Bose–Bose mixture on the square lattice at filling 1/2 + 1/2

Each site of the infinite square lattice holds any number of bosons a and b, with n = n_a + n_b. A site has 4 neighbours.
H = −Σ_⟨ij⟩ K_ij + Σ u_i, with K_ij = a_i†a_j + ¼b_i†b_j + h.c. and u = 8n_a(n_a − 1) + 8n_b(n_b − 1) + 4n_a n_b.
Bound e, the lowest energy per site at mean density ⟨n_a⟩ = 1/2 and ⟨n_b⟩ = 1/2.

Bounds and percentage ranges are rounded outwards (lower ends down, upper ends up). Gaps and other percentages come from the printed numbers.

Anderson's bound writes H as a sum of overlapping cluster Hamiltonians h, each at least its lowest level. A chemical potential handles the density: replacing u by v = u − n_b shifts e by −0.5. Each h conserves N = Σ n, so small N can be diagonalized (levels at or near the minimum are rounded down, to certified floors). For the tail of large N, h is bounded by a sum of one-site floors, since K_ij ≤ κ_i + κ_j with κ = n_a + ¼n_b, and minimizing over the composition gives u ≥ 5n² − 8n. Of the coefficients of n_a and n_b, the lower is used for n.
A bond has h = −K₁₂ + ¼(v₁ + v₂). On |a, b⟩, |ab, 0⟩ (symmetrized) it is [−1/4, −5/4; −5/4, 3/4]. For N = 0…4 the lowest levels, with their (N_a, N_b), are 0, −1 (1, 0), −1.0963 (1, 1), −0.564 (1, 2), 0.609 (2, 2). For whole n the floor is 1.25n² − 3n ≥ 3n − 7 on each end, so h ≥ 3N − 14, which is at least 1 from N = 5 on. So e ≥ 0.5 + 2 × (−1.0963) ≥ −1.693.

For the star of bonds around a site, let h be 0.59u − 0.53n_a − 1.08n_b at the centre, plus the mean of 0.41u + 0.01n_a − 0.57n_b − 2K over its 4 neighbours. For N = 0…8 the lowest levels, with their (N_a, N_b), are 0, −1.299 (1, 0), −1.735 (2, 0), −2.002 (2, 1), −2.106 (3, 1), −2.1076 (2, 3), −2.009 (2, 4), −1.802 (3, 4), −1.412 (3, 5), and none is below −0.904 from there to N = 12. For whole n the floor is 2.95n² − 7.25n ≥ 2n − 6.7 on the centre and 0.5125n² − 1.3175n ≥ 2n − 5.34 on each of 4 tips, so h ≥ 2N − 28.06, which is at least −2.06 from N = 13 on. The stars add up to H with u replaced by u − 0.52n_a − 1.65n_b, so e ≥ 1.085 − 2.1076 ≥ −1.023.

Trial states bound e from above. The best Gutzwiller product of one-site states that was found has probabilities P(0), P(1), … ≈ 0.171, 0.661, 0.164, 0.004, <0.001, … with |⟨a⟩| = 0.58 and |⟨b⟩| = 0.50. From its unrounded amplitudes, on-site energy 0.901 and hopping −1.609 give e ≤ −0.708. Products of clusters of 2 sites, holding 1/4 of the bonds, give −0.731. Those of 3 sites, holding 1/3 of the bonds, give −0.740.

In the table, a cluster's bonds first have equal weights within a class, each with its share of its ends. Then each u, n_a, n_b and bond gets its own weight. The chemical potential is optimized for every entry. Sectors up to the listed N are certified one by one, on symmetric states, which hold the lowest level by Perron–Frobenius. Gaps from the reweighted bounds to −0.740 are relative to T = 1.62, the size of the hopping energy in the cluster product.
clusters | sites | N ≤ | states in the largest sector | e ≥ (equal) | e ≥ (reweighted) | gap | seconds
bonds | 2 | 18 | 50 | −1.693 | −1.693 | 59% | 0.5
pairs of adjacent bonds | 3 | 8 | 117 | −1.263 | −1.248 | 31% | 0.4
4-rings | 4 | 10 | 428 | −1.173 | −1.173 | 27% | 0.9
stars | 5 | 13 | 3836 | −1.030 | −1.023 | 17% | 7

Once averaged over the lattice's symmetries, a state has the same ⟨n⟩, ⟨u⟩ and ⟨K⟩ throughout each class, and reweighting exploits that. The optimum of the equally weighted stars has these uncertified averages:
part | averages | its best share of the class's u or K
α: 1 site of degree 4 | ⟨n⟩ = 1.00, ⟨u⟩ = 0.87 | 0.59
β: 4 sites of degree 1 | ⟨n⟩ = 1.00, ⟨u⟩ = 0.71 | 0.41
4 bonds α–β | ⟨K⟩ = 0.91 | 1.00
After reweighting, ⟨u⟩ = 0.80 on sites and ⟨K⟩ = 0.91 on bonds. Leaving the weights of n or of u unoptimized gives −1.025 or −1.030. With all weights free, also making equivalent sites agree on every P(n) up to n = 4 gives −1.020. At the reweighted optimum (−1.023) the 5-site cluster has N = 5, and P(n) ≈ 0.163, 0.677, 0.158, 0.002, <0.001, … on a site of degree 4, against 0.170, 0.664, 0.163, 0.003, <0.001, … in the cluster product. Thus −1.020 ≤ e ≤ −0.740, and the Gutzwiller bound is too high by 1.9% to 20% of T.

With the hopping scaled by s, using reweighted 4-rings:
s | e ≥ | Gutzwiller e ≤
1/4 | −0.083 | 0.000
1/2 | −0.334 | −0.060
3/4 | −0.716 | −0.336
5/4 | −1.671 | −1.132
3/2 | −2.194 | −1.589
2 | −3.285 | −2.570
As e is concave in s, the true hopping energy at s = 1 is at least (−3.285 + 0.74)/1 = −2.545 and at most (−0.74 + 0.083)/0.75 = −0.876.